Two-electron density-matrix bounds for CAs at 2.8 Å, (7e, 7o)

The bond is stretched from 1.67 to 2.8 Å. H is the Coulomb Hamiltonian of 7 electrons in the 7 natural orbitals of a ²B₁ CASSCF/cc-pVDZ solution, with 16 inner orbitals (9 a₁, 1 a₂, 3 b₁, 3 b₂) kept full. This finite model is defined by its integrals in double precision, and its lower bounds say nothing about the continuum.

Orbitals (C2v labels; main atomic weights):
1 (a₁): C 2sσ
2 (a₁): σ; C 2p 50%, As 4p 50%
3 (b₂): π; As 4p 52%, C 2p 48%
4 (b₁): As 4pπ
5 (b₂): π*; C 2p 52%, As 4p 48%
6 (a₁): σ*; C 2p 50%, As 4p 48%
7 (b₁): C 2pπ

The determinant Φ with occupations |2221000⟩ and unpaired spins up lies at −2271.6565 hartree. E is H's lowest doublet eigenvalue, in millihartree (mEh) from there, and −E will be called the correlation energy. How closely does each positivity condition bound E, and what does it forbid?

Energy bounds are rounded outwards (lower ones down, upper ones up). The gaps and percentages that follow come from the printed numbers, and are rounded down where marked ≥.

⟨H⟩ is linear in the one- and two-electron density matrices (the moments), so its minimum under conditions that every state obeys is a lower bound, here certified in interval arithmetic. The minimizing moments are called the optimum. With annihilators a, occupations n = a†a and their total N, ⟨B†B⟩ ≥ 0 for any linear combination B of monomials aa (D), a†a† (Q) or a†a (G). For aaa (T1) or a†aa (T2), the three-electron terms cancel in ⟨B†B + BB†⟩ ≥ 0. With S_z = S = 1/2, the sum rules are ⟨X(N↑ − 4)⟩ = ⟨X(N↓ − 3)⟩ = ⟨XS₊⟩ = 0 for X = 1 or a†a. They fix 6 ↑↑, 12 ↑↓ and 3 ↓↓ electron pairs, and 3, 12 and 6 hole pairs. The 503 distinct moments fill blocks of these sizes.
operators | A₁ | A₂ | B₁ | B₂
D, Q, ΔS_z = 0 | 17 | 8 | 12 | 12
D, Q, ΔS_z = ±1 | 5 | 4 | 6 | 6
G, ΔS_z = 0 | 34 | 16 | 24 | 24
G, ΔS_z = ±1 | 17 | 8 | 12 | 12
T1, ΔS_z = ±1/2 | 39 | 36 | 36 | 36
T1, ΔS_z = ±3/2 | 7 | 12 | 8 | 8
T2, ΔS_z = ±1/2 | 138 | 108 | 122 | 122
T2, ΔS_z = ±3/2 | 39 | 36 | 36 | 36

H couples Φ by V = 154 mEh to a function with occupations |2201200⟩ that lies Δ = 90 above it, so those two alone reach about Δ/2 − √(V² + Δ²/4) = −115. Full CI (196 ²B₁ functions) gives a state Ψ with the leading weights |2221000⟩ 0.408, |2201200⟩ 0.180, |2211100⟩ 0.144, |2111110⟩ 0.070, |2021020⟩ 0.051, |2001220⟩ 0.039 and occupations 1.952, 1.633, 1.262, 0.997, 0.739, 0.364, 0.053. With such a weight, Φ may lie well above the Hartree–Fock determinant, which would make relative gaps look smaller. Another doublet lies only about 28 mEh higher, so an optimum may resemble a mixture of states more than Ψ. Ψ proves E ≤ −223.512 and is numerically exact, so a lower bound's gap to that is its own slack. Among cheaper upper bounds, CISD (44 functions) gives −176, CISDT (115 functions) gives −195 and CISDTQ (177 functions) gives −220.9, with excitations counted by orbital occupations.

In the ladder, Pauli caps each spin orbital at one electron. An eigenvalue is the least value of a condition's mean square over B with coefficients of norm 1, and the last column has those below −10⁻⁵ of the next two conditions, at each optimum.
conditions | E ≥ | gap | gap over −E | seconds | eigenvalues
D | −2815 | 2591.488 | 1159% | 0.07 | Q −2.5, G −8.8
D+Pauli | −2430 | 2206.488 | 987% | 0.07 | Q −1.0, G −4.3
DQ | −1549 | 1325.488 | 593% | 0.09 | G −1.9, T1 −0.50
DG | −273.3 | 49.788 | 22% | 0.1 | Q −0.13, T1 −0.12
DQG | −243.8 | 20.288 | 9.1% | 0.2 | T1 −0.045, T2 −0.066
DQG+T1 | −233.29 | 9.778 | 4.4% | 0.3 | T2 −0.026
DQG+T2 | −225.61 | 2.098 | 0.94% | 1.9 | T1 −0.011
DQG+T1+T2 | −225.001 | 1.489 | 0.67% | 2.2 | –

D alone lets orbital 1 [C 2sσ] hold 3.39 electrons, and Pauli closes 15% of the D gap.

The D+Pauli optimum violates Q, for example on orbitals 1 [C 2sσ] and 7 [C 2pπ]. For B = a†₁↑a†₇↑, B†B = (1−n₁↑)(1−n₇↑) = 1 − n₁↑ − n₇↑ + n₁↑n₇↑ has the mean 0.001 in Ψ, but −0.909 in that optimum. In all, Q closes 40% of the D+Pauli gap. Imposing this inequality alone gives E ≥ −2354, or 8.6% of the gain from Q. All of Q on these 2 orbitals gives E ≥ −2203, or 26% of that gain.

The DQ optimum violates G, for example on orbitals 4 [As 4pπ] and 7 [C 2pπ]. For B = a†₄↑a₇↓, B†B = (1−n₄↑)n₇↓ = n₇↓ − n₄↑n₇↓ has the mean 0.004 in Ψ, but −0.867 in that optimum. In all, G closes 98% of the DQ gap. Imposing this inequality alone gives E ≥ −1547, or 0.2% of the gain from G. All of G on these 2 orbitals gives E ≥ −1542, or 0.5% of that gain.

The DG optimum violates Q, for example on orbitals 1 [C 2sσ], 3 [π] and 5 [π*]. Take B₁ = a†₃↑a†₅↓ and B₂ = a†₁↑a†₁↓.
rounded mean of | Ψ | DG
B₁†B₁ = (1−n₃↑)(1−n₅↓) = 1 − n₃↑ − n₅↓ + n₃↑n₅↓ | 0.041 | 0.062
B₂†B₂ = (1−n₁↑)(1−n₁↓) = 1 − n₁↑ − n₁↓ + n₁↑n₁↓ | 0.022 | 0.059
B₁†B₂ = a₅↓a₃↑a†₁↑a†₁↓ = a†₁↑a†₁↓a₅↓a₃↑ | 0.003 | 0.085
In the last column the cross term's size exceeds the Cauchy–Schwarz limit √(0.062×0.059) = 0.060. For B = B₁ − B₂, ⟨B†B⟩ = 0.062 + 0.059 − 2×0.085 = −0.049, against 0.057 in Ψ. In all, Q closes 59% of the DG gap. Imposing this 2×2 block alone gains next to nothing. All of Q on these 3 orbitals gives E ≥ −270.1, or 11% of the gain from Q.

The DQG optimum violates T1, for example on orbitals 4 [As 4pπ] and 7 [C 2pπ]. For B = a₇↑a₄↓a₄↑ (braces are anticommutators), {B†, B} = n₄↑n₄↓n₇↑ + (1−n₄↑)(1−n₄↓)(1−n₇↑) = 1 − n₄↑ − n₄↓ − n₇↑ + n₄↑n₄↓ + n₄↑n₇↑ + n₄↓n₇↑ has the rounded mean 0.000 in Ψ, but −0.020 in that optimum. In all, T1 closes 52% of the DQG gap. Imposing this inequality alone gains next to nothing. All of T1 on these 2 orbitals gives E ≥ −243.6, or 1.9% of the gain from T1.

The DQG optimum violates T2, for example on orbitals 2 [σ], 4 [As 4pπ], 6 [σ*] and 7 [C 2pπ]. Take B₁ = a†₆↑a₇↑a₄↓ and B₂ = a†₂↑a₄↓a₄↑.
rounded mean of | Ψ | DQG
{B₁†, B₁} = n₄↓(1−n₆↑)n₇↑ + (1−n₄↓)n₆↑(1−n₇↑) = n₆↑ − n₄↓n₆↑ + n₄↓n₇↑ − n₆↑n₇↑ | 0.144 | 0.123
{B₂†, B₂} = (1−n₂↑)n₄↑n₄↓ + n₂↑(1−n₄↑)(1−n₄↓) | 0.002 | 0.006
{B₁†, B₂} = −[n₄↓ + (1−n₄↓)]a†₂↑a†₇↑a₆↑a₄↑ = −a†₂↑a†₇↑a₆↑a₄↑ | −0.009 | −0.065
In the last column the cross term's size exceeds the Cauchy–Schwarz limit √(0.123×0.006) = 0.027. For B = B₁ + 2B₂, ⟨B†B + BB†⟩ = 0.123 + 4×0.006 − 4×0.065 = −0.113, against 0.116 in Ψ. In all, T2 closes 90% of the DQG gap. Imposing this 2×2 block alone gains next to nothing. All of T2 on these 4 orbitals gives E ≥ −242.03, or 9.7% of the gain from T2.

The DQG+T1 optimum violates T2, for example on orbitals 1 [C 2sσ], 3 [π] and 5 [π*]. Take B₁ = a†₁↓a₃↓a₁↑ and B₂ = a†₁↓a₅↓a₁↑.
rounded mean of | Ψ | DQG+T1
{B₁†, B₁} = n₁↑(1−n₁↓)n₃↓ + (1−n₁↑)n₁↓(1−n₃↓) = n₁↓ − n₁↑n₁↓ + n₁↑n₃↓ − n₁↓n₃↓ | 0.002 | 0.002
{B₂†, B₂} = n₁↑(1−n₁↓)n₅↓ + (1−n₁↑)n₁↓(1−n₅↓) | 0.002 | 0.002
{B₁†, B₂} = [n₁↑(1−n₁↓) − (1−n₁↑)n₁↓]a†₃↓a₅↓ = (n₁↑ − n₁↓)a†₃↓a₅↓ | 0.000 | 0.012
In the last column the cross term's size exceeds the Cauchy–Schwarz limit √(0.002×0.002) = 0.002. For B = B₁ − B₂, ⟨B†B + BB†⟩ = 0.002 + 0.002 − 2×0.012 = −0.020, against 0.004 in Ψ. In all, T2 closes 85% of the DQG+T1 gap. Imposing this 2×2 block alone gives E ≥ −233.23, or 0.7% of the gain from T2. All of T2 on these 3 orbitals gives E ≥ −231.81, or 18% of that gain.

The optima's moments, here and above, are uncertified. In this selection, n with no arrow counts both spins, and S is an orbital's spin.
rounded mean of | Ψ | DQG+T1+T2 | DQG+T1 | DQG | DQ
n₁ | 1.952 | 1.947 | 1.920 | 1.870 | 1.289
n₂ | 1.633 | 1.627 | 1.590 | 1.602 | 0.973
n₃ | 1.262 | 1.281 | 1.267 | 1.248 | 0.980
n₄ | 0.997 | 0.997 | 1.013 | 1.029 | 1.001
n₅ | 0.739 | 0.714 | 0.670 | 0.682 | 0.963
n₆ | 0.364 | 0.361 | 0.323 | 0.307 | 0.836
n₇ | 0.053 | 0.073 | 0.218 | 0.261 | 0.958
a†₅↑a†₅↓a₃↓a₃↑ | −0.351 | −0.347 | −0.314 | −0.304 | −0.296
a†₆↑a†₆↓a₂↓a₂↑ | −0.294 | −0.289 | −0.281 | −0.282 | −0.196
a†₇↑a†₇↓a₁↓a₁↑ | −0.142 | −0.140 | −0.142 | −0.177 | −0.024
S₄·S₅ | −0.086 | −0.080 | −0.047 | −0.075 | −0.223
S₃·S₄ | −0.081 | −0.077 | −0.065 | −0.088 | −0.143

So −225.001 ≤ E ≤ −223.512. CISD provably holds at least 176/243.8 ≥ 72.1% of the correlation energy by DQG, and 176/225.001 ≥ 78.2% by DQG+T1+T2.